Effective mass along ∇y from the ground state's density, in a rectangular lattice with plane group p2mg

In the infinite continuum, H = −∇² + (∇²√ρ)/√ρ has ground state √ρ, where

ρ = 1 + 0.7 C₁ − 0.6 C₂
C₁ = cos y
C₂ = sin x sin y

The coordinates are the phases of the reciprocal basis vectors, in which ∇² = ∂x² + 1.5∂y². For small k along ∇y the lowest band is φ|k|². Bound φ = m/m*, which is also a mean-field condensate's superfluid fraction at this density.

Bounds are rounded outwards (lower ones down, upper ones up). Percentages come from the printed numbers.

For periodic u, the state √ρ exp(iκ(y + u)) has energy κ²J, where J = ⟨ρ|∇(y + u)|²⟩ is a mean over the cell. The best u is exact to order κ², so φ = min J/1.5. Subdividing the cell proves 0.07 ≤ ρ ≤ 1.93, so φ ≥ 0.07. By Cauchy–Schwarz, any conserved current also gives a lower bound. A uniform one gives φ ≥ 1/⟨1/ρ⟩ ≥ 0.53, and straight streamlines (Leggett) the mean of each line's harmonic mean, φ ≥ 0.56. At fixed y, ρ averages to 1 + 0.7 cos y, so the best u(y) gives the harmonic mean of that, φ ≤ 0.72.

Any u has a residual r = ∇·ρ∇(y + u), and correcting it would lower J by exactly ⟨r (−∇·ρ∇)⁻¹ r⟩. Replacing ρ there by its extremes puts the minimum between J − R/0.07 and J − R/1.93, where R = ⟨r (−∇²)⁻¹ r⟩. These six waves are needed, with −∇²f = tf:

wave | t | mean square
f₁ = sin y | 1.5 | 1/2
f₂ = sin x cos y | 2.5 | 1/4
f₃ = sin x | 1 | 1/2
f₄ = sin 2y | 6 | 1/2
f₅ = sin x cos 2y | 7 | 1/4
f₆ = cos 2x sin 2y | 10 | 1/4

∇y·∇C₁ = −1.5 f₁ and ∇y·∇C₂ = 1.5 f₂. So u = 0 has r = −1.05 f₁ − 0.9 f₂ and R = 1.05²×(1/2)/1.5 + 0.9²×(1/4)/2.5 ≈ 0.4485, giving −3.28 ≤ φ ≤ 0.85, which gains nothing from below. Next vary u in f₁ and f₂.

−∇·(C₁∇f₁) = (3/2) f₄
−∇·(C₂∇f₁) = −(3/2) f₅
−∇·(C₁∇f₂) = (1/2) f₃ + 2 f₅
−∇·(C₂∇f₂) = (3/4) f₄ − (5/4) f₆

With coefficients c₁ and c₂, J = 1.5 + 1.05 c₁ + 0.45 c₂ + 0.75 c₁² + 0.625 c₂². Near its minimum, u = −0.7 f₁ − 0.36 f₂ has J ≈ 1.052 and
r = 0.126 f₃ + 0.573 f₄ + 1.134 f₅ + 0.27 f₆.
Then R ≈ 0.0830 (55% from f₅, 33% from f₄, 9.6% from f₃ and the rest from f₆), so −0.09 ≤ φ ≤ 0.68. The best u has the symmetry of ∇y·∇ρ, and all such waves up to a cutoff give:

symmetrized waves in u | J/1.5 ≤ | φ ≥ | φ ≤ | width/(1 − φ) | time
3 with t ≤ 2.5 | 0.70 | −0.06 | 0.67 | 186% | 1 ms
7 with t ≤ 9 | 0.64 | 0.41 | 0.63 | 56% | 0.7 ms
16 with t ≤ 22.5 | 0.615 | 0.559 | 0.613 | 14% | 9 ms
36 with t ≤ 50.5 | 0.6082 | 0.6018 | 0.6080 | 1.6% | 1 ms
81 with t ≤ 121 | 0.60723 | 0.60686 | 0.60721 | 0.089% | 2 ms
179 with t ≤ 265.5 | 0.6071641 | 0.6071582 | 0.6071639 | 0.0015% | 7 ms

So 1.647001 ≤ m*/m ≤ 1.647018. Second order in ρ − 1 gives 1 − 0.4485/1.5, which is provably too high, by about 24% of 1 − φ. Along ∇x, φ lies in [0.955, 0.956], so that direction is lighter.

Changing the modulation gives:

ρ | second order | certified φ
1 + 0.35 C₁ − 0.3 C₂ | 0.925 | [0.921, 0.922]
1 − 0.6 C₂ | 0.946 | [0.942, 0.943]
1 + 0.7 C₁ | 0.755 | [0.714, 0.715]